Effective mass along ∇z from the ground state's density, in a tetragonal lattice with space group P4/mmm

In the infinite continuum, H = −∇² + (∇²√ρ)/√ρ has ground state √ρ, where

ρ = 1 + 0.5 C₁ + 0.35 C₂ − 0.25 C₃
C₁ = cos z
C₂ = cos 2z
C₃ = cos x cos z + cos y cos z

The coordinates are the phases of the reciprocal basis vectors, in which ∇² = ∂x² + ∂y² + 0.25∂z². For small k along ∇z the lowest band is φ|k|². Bound φ = m/m*, which is also a mean-field condensate's superfluid fraction at this density.

Bounds are rounded outwards (lower ones down, upper ones up). Percentages come from the printed numbers.

For periodic u, the state √ρ exp(iκ(z + u)) has energy κ²J, where J = ⟨ρ|∇(z + u)|²⟩ is a mean over the cell. The best u is exact to order κ², so φ = min J/0.25. Subdivision and a term-by-term estimate prove 0.29 ≤ ρ ≤ 2.35, so φ ≥ 0.29. By Cauchy–Schwarz, any conserved current also gives a lower bound. A uniform one gives φ ≥ 1/⟨1/ρ⟩ ≥ 0.81, and straight streamlines (Leggett) the mean of each line's harmonic mean, φ ≥ 0.82. At fixed z, ρ averages to 1 + 0.5 cos z + 0.35 cos 2z, so the best u(z) gives the harmonic mean of that, φ ≤ 0.86.

Any u has a residual r = ∇·ρ∇(z + u), and correcting it would lower J by exactly ⟨r (−∇·ρ∇)⁻¹ r⟩. Replacing ρ there by its extremes puts the minimum between J − R/0.29 and J − R/2.35, where R = ⟨r (−∇²)⁻¹ r⟩. These nine waves are needed, with −∇²f = tf:

wave | t | mean square
f₁ = sin z | 0.25 | 1/2
f₂ = sin 2z | 1 | 1/2
f₃ = cos x sin z + cos y sin z | 1.25 | 1/2
f₄ = cos x sin 2z + cos y sin 2z | 2 | 1/2
f₅ = sin 3z | 2.25 | 1/2
f₆ = cos x cos y sin 2z | 3 | 1/8
f₇ = cos x sin 3z + cos y sin 3z | 3.25 | 1/2
f₈ = sin 4z | 4 | 1/2
f₉ = cos 2x sin 2z + cos 2y sin 2z | 5 | 1/2

∇z·∇C₁ = −0.25 f₁, ∇z·∇C₂ = −0.5 f₂ and ∇z·∇C₃ = −0.25 f₃. So u = 0 has r = −0.125 f₁ − 0.175 f₂ + 0.0625 f₃ and R = 0.125²×(1/2)/0.25 + 0.175²×(1/2)/1 + 0.0625²×(1/2)/1.25 ≈ 0.04813, giving 0.33 ≤ φ ≤ 0.92, which gains nothing from below. Next vary u in f₁, f₂ and f₃.

−∇·(C₁∇f₁) = (1/4) f₂
−∇·(C₂∇f₁) = (1/8) f₁ + (3/8) f₅
−∇·(C₃∇f₁) = (1/4) f₄
−∇·(C₁∇f₂) = (1/4) f₁ + (3/4) f₅
−∇·(C₂∇f₂) = f₈
−∇·(C₃∇f₂) = (1/4) f₃ + (3/4) f₇
−∇·(C₁∇f₃) = (3/4) f₄
−∇·(C₂∇f₃) = −(3/8) f₃ + (7/8) f₇
−∇·(C₃∇f₃) = (1/4) f₂ + (3/2) f₆ + (5/8) f₉

With coefficients c₁, c₂ and c₃, J = 0.25 + 0.125 c₁ + 0.175 c₂ − 0.0625 c₃ + 0.146875 c₁² + 0.125 c₁c₂ + 0.5 c₂² − 0.0625 c₂c₃ + 0.559375 c₃². Near its minimum, u = −0.37 f₁ − 0.13 f₂ + 0.05 f₃ has J ≈ 0.2142 and
r = −0.0000625 f₁ + 0.004375 f₂ − 0.0015625 f₃ − 0.041875 f₄ + 0.0973125 f₅ + 0.01875 f₆ − 0.0396875 f₇ + 0.0455 f₈ + 0.0078125 f₉.
Then R ≈ 0.00308 (its largest parts being 68% from f₅, 14% from f₄ and 8.4% from f₈), so 0.814 ≤ φ ≤ 0.852. The best u has the symmetry of ∇z·∇ρ, and all such waves up to a cutoff give:

symmetrized waves in u | J/0.25 ≤ | φ ≥ | φ ≤ | width/(1 − φ) | time
3 with t ≤ 1.25 | 0.857 | 0.816 | 0.852 | 23% | 0.9 ms
7 with t ≤ 3 | 0.8469 | 0.8423 | 0.8463 | 2.6% | 0.9 ms
16 with t ≤ 6 | 0.84554 | 0.84445 | 0.84541 | 0.62% | 0.8 ms
36 with t ≤ 11.25 | 0.845171 | 0.845133 | 0.845166 | 0.021% | 1 ms
80 with t ≤ 21.25 | 0.84515836 | 0.84515780 | 0.84515830 | 0.00032% | 2 ms

So 1.18321029 ≤ m*/m ≤ 1.18321100. Second order in ρ − 1 gives 1 − 0.04813/0.25, which is provably too low, by about 24% of 1 − φ. Along ∇x, φ lies in [0.986, 0.987], so that direction is lighter.

Changing the modulation gives:

ρ | second order | certified φ
1 + 0.25 C₁ + 0.175 C₂ − 0.125 C₃ | 0.952 | [0.958, 0.959]
1 − 0.25 C₁ − 0.175 C₂ + 0.125 C₃ | 0.952 | [0.939, 0.940]
1 + 0.35 C₂ − 0.25 C₃ | 0.933 | [0.930, 0.931]
1 + 0.5 C₁ + 0.35 C₂ | 0.814 | [0.852, 0.853]